Casimir bounds for Cr₆ as a singly bridged pair of triangles

All 6 sites are Cr³⁺ (s = 3/2). H = Σ J Sᵢ·Sⱼ over 7 bonds (model values, cm⁻¹):
J = 10 on 1–2, 5–6
J = 8 on 3–4
J = 6 on 1–3, 2–3, 4–5, 4–6
Bound E₀, the lowest of its 4096 energies, by splitting H into solvable pieces.

Bounds are rounded outwards (lower ones down, upper ones up). Gaps, the slack and its shares come from the printed numbers.

If H is a sum of pieces, E₀ is at least the sum of their lowest eigenvalues. S(A) sums the spins on the sites A, so S(A)² = Σ s(s+1) + 2Σ Sᵢ·Sⱼ. Two such spins of sizes a and b, coupled to c (written a ⊗ b → c), have S(A)·S(B) = [c(c+1) − a(a+1) − b(b+1)]/2. Images are under the 8 symmetries generated by (5 6), (1 2) and (1 5)(2 6)(3 4).

Minimizing each bond, E₀ ≥ −2×10×(3/2)×(3/2 + 1) − 4×6×(3/2)×(3/2 + 1) − 8×(3/2)×(3/2 + 1) = −195. That would need S₃·S(1,2,4) = −3×3.75 = −11.25, below its minimum −8.25.

A star is a site with some of its neighbours. A linear program shares the couplings among stars:
  4 S₃·S(1,2,4) ≥ −4×(3/2)×(9/2 + 1) = −33; likewise S₄·S(3,5,6)
  2 S₁·S(2,3) ≥ −2×(3/2)×(3 + 1) = −12; likewise S₂·S(1,3), S₅·S(4,6) and S₆·S(4,5)
  6 S₁·S₂ ≥ −6×(3/2)×(3/2 + 1) = −22.5; likewise S₅·S₆
Pairs in several pieces get their full J: 6 + 2×2 = 10 on 1–2; 4 + 2 = 6 on 1–3; 2×4 = 8 on 3–4 (and pairs equivalent by symmetry). So E₀ ≥ −2×33 − 4×12 − 2×22.5 = −159. No weights do better: ⟨Sᵢ·Sⱼ⟩ = −3.75 on 1–2, 3–4, 5–6; −2.25 on 1–3, 2–3, 4–5, 4–6 obeys all such inequalities at this energy. But it makes S(1,2,3)² = 11.25 + 2×(−3.75 − 2×2.25) = −5.25, below its minimum 0.75.

Adding triangles:
  3 S(1,2,3)² ≥ 3×(1/2)×(3/2) = 2.25; likewise S(4,5,6)²
  4 S₁·S₂ ≥ −4×(3/2)×(3/2 + 1) = −15; likewise S₅·S₆
  8 S₃·S₄ ≥ −8×(3/2)×(3/2 + 1) = −30
Pairs in several pieces get their full J: 6 + 4 = 10 on 1–2 (and pairs equivalent by symmetry). Subtract the squares' s(s+1) terms, 18×3.75 = 67.5. So E₀ ≥ 2×2.25 − 2×15 − 30 − 67.5 = −123.

S(A)², S(B)² and S(A)·S(B) commute, so mixed pieces are solvable too, bonded or not:
  4 S₃·S(1,2,4) + S(1,2,4)² is least at 3/2 ⊗ 5/2 → 1: 4×(−5.25) + 8.75 = −12.25 [2 images]
  2 S₃·S(1,2) + 2.5 S(1,2)² is least at 3/2 ⊗ 1 → 1/2: 2×(−2.5) + 2.5×2 = 0 [2 images]
  −2 S₃·S(5,6) + 1.5 S(5,6)² is least at 3/2 ⊗ 1 → 5/2: −2×1.5 + 1.5×2 = 0 [2 images]
Pairs in several pieces get their full J: 5 + 3 + 2 = 10 on 1–2; 4 + 2 = 6 on 1–3; 2 − 2 = 0 on 1–4; 2×4 = 8 on 3–4 (and pairs equivalent by symmetry). Subtract the squares' s(s+1) terms, 22×3.75 = 82.5. So E₀ ≥ −2×12.25 − 82.5 = −107.

Any state's mean energy bounds E₀ from above. A collinear state with 2, 3, 5 down frustrates 2–3, 4–6 and gives −2×22.5 − 18 − 2×13.5 + 2×13.5 = −63. In a coupled state Sᵢ acts as gᵢS(A) (projection theorem), with g = 1 at first. Joining A to B adds the energy K times the product S(A)·S(B), where K = Σ J gᵢgⱼ over the bonds between them:
  S₅ with S₆, 3/2 ⊗ 3/2 → 1: product (2 − 3.75 − 3.75)/2 = −2.75, K = 10, energy −27.5; g scales by 1/2 and 1/2.
  S₃ with S(5,6), 3/2 ⊗ 1 → 5/2: product (8.75 − 3.75 − 2)/2 = 1.5, K = 0, energy 0; g scales by (3.75 + 1.5)/8.75 = 3/5 and 2/5.
  S(3,5,6) with S₄, 5/2 ⊗ 3/2 → 1: product (2 − 8.75 − 3.75)/2 = −5.25, K = 8×(3/5) + 2×6×(1/5) = 7.2, energy −37.8; g scales by (8.75 − 5.25)/2 = 7/4 and −3/4.
  S₁ with S(3,4,5,6), 3/2 ⊗ 1 → 3/2: product (3.75 − 3.75 − 2)/2 = −1, K = 6×(21/20) = 6.3, energy −6.3; g scales by (3.75 − 1)/3.75 = 11/15 and 4/15.
  S(1,3,4,5,6) with S₂, 3/2 ⊗ 3/2 → 0: product (0 − 3.75 − 3.75)/2 = −3.75, K = 10×(11/15) + 6×(7/25) = 676/75, energy −33.8.
So E₀ ≤ −27.5 − 37.8 − 6.3 − 33.8 = −105.4, with S = 0.

method | certified E₀ | relative gap to −105.74
7 bonds | ≥ −195.00 | 84%
+ 12 stars | ≥ −159.00 | 50%
+ 2 triangles | ≥ −123.00 | 16%
6 pieces as above | ≥ −107.00 | 1.2%
SDP, ⟨O†O⟩ ≥ 0 for O linear in the spins (5 moments, <0.1 s) | ≥ −118.51 | 12%
SDP, O quadratic (33 moments, <0.1 s) | ≥ −108.16 | 2.3%
collinear | ≤ −63.00 | 40%
coupled | ≤ −105.40 | 0.32%
diagonalization (blocks ≤ 120, <0.1 s) | −105.75 to −105.74 | 0

Uncertified ⟨Sᵢ·Sⱼ⟩, averaged over images, in the ground state (coupled state in brackets): −2.75 (−2.75) on 1–2, −1.13 (−1.05) on 1–3, −2.96 (−3.15) on 3–4. The last split's slack, −105.74 + 107 = 1.26, divides among its pieces by how far their means in that state (from unrounded correlations) exceed their minima:
piece | mean | minimum | share with images
2 S₃·S(1,2) + 2.5 S(1,2)² | 0.494 | 0 | 78%
4 S₃·S(1,2,4) + S(1,2,4)² | −12.182 | −12.25 | 11%
−2 S₃·S(5,6) + 1.5 S(5,6)² | 0.068 | 0 | 11%

Diagonalization finds S = 0 for the ground state. It puts other total spins, led by 1, above −102.93, so at least 2.81 cm⁻¹ higher.